Concavity between exact solutions for a cosh-type well on the line

(a) A particle on the line has H = −d²/dx² + V with V = cosh⁴x − (31/3) cosh²x (ħ²/2m = 1). E₀ is its lowest energy. Enclose E₀ using nearby potentials whose lowest states are known in closed form.
(b) As in (a), with V = 4 cosh⁴x − (68/3) cosh²x.
(c) As in (a), with V = 9 cosh⁴x − 37 cosh²x.

Bounds, including those on roots, are rounded outwards (lower ones down, upper ones up). Gaps and percentages come from the rounded numbers as printed.

(a) The ground state has no node, so work among even states. Put y = sech²x ∈ (0, 1], so that y′ = −2y tanh x, tanh²x = 1 − y and V = 1/y² − 31/(3y).

Let λ be the coefficient of 1/y in V, here −31/3. The lowest level E(λ) is a minimum of linear functions, so it is concave. With φ = e^(−(1/2)cosh²x) cosh x,
  Hφ = [(λ + 5)/y − 4]φ
  H((1/y)φ) = [(λ + 9)/y² − 16/y + 6]φ
  H((1/y²)φ) = [(λ + 13)/y³ − 36/y² + 20/y]φ
  H((1/y³)φ) = [(λ + 17)/y⁴ − 64/y³ + 42/y²]φ
At λ = −4N − 5, H keeps polynomials of degree N in 1/y, times φ. The N + 1 eigenfunctions so found have at most N nodes in x > 0, so they are the lowest.

N = 0, λ = −5: E = −4.

N = 1, λ = −9: the matrix [[−4, 6], [−4, −16]] has the characteristic polynomial E² + 20E + 88, with lowest root −10 − 2√3, between −13.4642 and −13.4641.

N = 2, λ = −13: the matrix [[−4, 6, 0], [−8, −16, 20], [0, −4, −36]] has the characteristic polynomial (E + 16)(E² + 40E + 272), with lowest root −20 − 8√2, between −31.3138 and −31.3137.

N = 3, λ = −17: the matrix [[−4, 6, 0, 0], [−12, −16, 20, 0], [0, −8, −36, 42], [0, 0, −4, −64]] has the characteristic polynomial E⁴ + 120E³ + 4768E² + 73920E + 377152, with lowest root between −57.2918 and −57.2917.

The chord from N = 1 to 2 lies under the curve, so E₀ ≥ (2/3)(−13.4642) + (1/3)(−31.3138) ≥ −19.4141. The chord from N = 3 to 2, continued, lies over it: E₀ ≤ (5/3)(−31.3137) − (2/3)(−57.2918) ≤ −13.9949. The chord from N = 0 to 1, continued, lies over it: E₀ ≤ (4/3)(−13.4641) − (1/3)(−4) ≤ −16.6188.

So −19.4141 ≤ E₀ ≤ −16.6188, a gap of 34% of the zero-point energy (8.22). Numerically (uncertified) E₀ ≈ −18.47821. On the same scale the lower bound misses it by 11%, and the upper bounds −13.9949 and −16.6188 by 55% and 23%.

(b) Put y = sech²x ∈ (0, 1], so that y′ = −2y tanh x, tanh²x = 1 − y and V = 4/y² − 68/(3y).

Let λ be the coefficient of 1/y in V, here −68/3. With φ = e^(−cosh²x) cosh x,
  Hφ = [(λ + 12)/y − 7]φ
  H((1/y)φ) = [(λ + 20)/y² − 23/y + 6]φ
  H((1/y²)φ) = [(λ + 28)/y³ − 47/y² + 20/y]φ
  H((1/y³)φ) = [(λ + 36)/y⁴ − 79/y³ + 42/y²]φ
At λ = −8N − 12, H keeps polynomials of degree N in 1/y, times φ.

N = 0, λ = −12: E = −7.

N = 1, λ = −20: the matrix [[−7, 6], [−8, −23]] has the characteristic polynomial (E + 11)(E + 19), with lowest root −19.

N = 2, λ = −28: the matrix [[−7, 6, 0], [−16, −23, 20], [0, −8, −47]] has the characteristic polynomial E³ + 77E² + 1827E + 13199, with lowest root between −38.2804 and −38.2803.

N = 3, λ = −36: the matrix [[−7, 6, 0, 0], [−24, −23, 20, 0], [0, −16, −47, 42], [0, 0, −8, −79]] has the characteristic polynomial (E + 43)(E³ + 113E² + 3595E + 32835), with lowest root between −66.1687 and −66.1686.

The chord from N = 1 to 2 lies under the curve, so E₀ ≥ (2/3)(−19) + (1/3)(−38.2804) ≥ −25.4268. The chord from N = 3 to 2, continued, lies over it: E₀ ≤ (5/3)(−38.2803) − (2/3)(−66.1687) ≤ −19.688. The chord from N = 0 to 1, continued, lies over it: E₀ ≤ (4/3)(−19) − (1/3)(−7) ≤ −23.

So −25.4268 ≤ E₀ ≤ −23.0000, a gap of 31% of the zero-point energy (7.71). Numerically (uncertified) E₀ ≈ −24.40092. On the same scale the lower bound misses it by 13%, and the upper bounds −19.6880 and −23.0000 by 61% and 18%.

(c) Put y = sech²x ∈ (0, 1], so that y′ = −2y tanh x, tanh²x = 1 − y and V = 9/y² − 37/y.

Let λ be the coefficient of 1/y in V, here −37. With φ = e^(−(3/2)cosh²x) cosh x,
  Hφ = [(λ + 21)/y − 10]φ
  H((1/y)φ) = [(λ + 33)/y² − 30/y + 6]φ
  H((1/y²)φ) = [(λ + 45)/y³ − 58/y² + 20/y]φ
  H((1/y³)φ) = [(λ + 57)/y⁴ − 94/y³ + 42/y²]φ
At λ = −12N − 21, H keeps polynomials of degree N in 1/y, times φ.

N = 0, λ = −21: E = −10.

N = 1, λ = −33: the matrix [[−10, 6], [−12, −30]] has the characteristic polynomial E² + 40E + 372, with lowest root −20 − 2√7, between −25.2916 and −25.2915.

N = 2, λ = −45: the matrix [[−10, 6, 0], [−24, −30, 20], [0, −12, −58]] has the characteristic polynomial (E + 18)(E + 34)(E + 46), with lowest root −46.

N = 3, λ = −57: the matrix [[−10, 6, 0, 0], [−36, −30, 20, 0], [0, −24, −58, 42], [0, 0, −12, −94]] has the characteristic polynomial E⁴ + 192E³ + 13032E² + 366592E + 3524496, with lowest root between −75.6383 and −75.6382.

The chord from N = 1 to 2 lies under the curve, so E₀ ≥ (2/3)(−25.2916) + (1/3)(−46) ≥ −32.1944. The chord from N = 3 to 2, continued, lies over it: E₀ ≤ (5/3)(−46) − (2/3)(−75.6383) ≤ −26.2411. The chord from N = 0 to 1, continued, lies over it: E₀ ≤ (4/3)(−25.2915) − (1/3)(−10) ≤ −30.3886.

A rough trial state does no better. Take ψ = (1 − 3y/4)φ with φ = sech⁵x, so that ψ′/φ = (21y/4 − 5) tanh x. Averaging over the normalized φ², ⟨yⁿ⁺¹⟩/⟨yⁿ⟩ = 2(n + 5)/(2n + 11), so ⟨1/y²⟩ = 21/16, ⟨1/y⟩ = 9/8, ⟨y⟩ = 10/11, ⟨y²⟩ = 120/143 and ⟨y³⟩ = 112/143. Then
  norm = ⟨1 − 3y/2 + 9y²/16⟩ = 1 − 15/11 + 135/286 = 31/286
  kinetic = ⟨25 − 155y/2 + 1281y²/16 − 441y³/16⟩ = 25 − 775/11 + 19215/286 − 3087/143 = 41/286
  potential = ⟨9/y² − 101/(2y) + 969/16 − 333y/16⟩ = 189/16 − 909/16 + 969/16 − 1665/88 = −591/176
and E₀ ≤ (41/286 − 591/176)/(31/286) = −7355/248 < −29.6572.

So −32.1944 ≤ E₀ ≤ −30.3886, a gap of 27% of the zero-point energy (6.75). Numerically (uncertified) E₀ ≈ −31.27872. On the same scale the lower bound misses it by 14%, and the upper bounds −26.2411, −30.3886 and −29.6572 by 75%, 13% and 24%.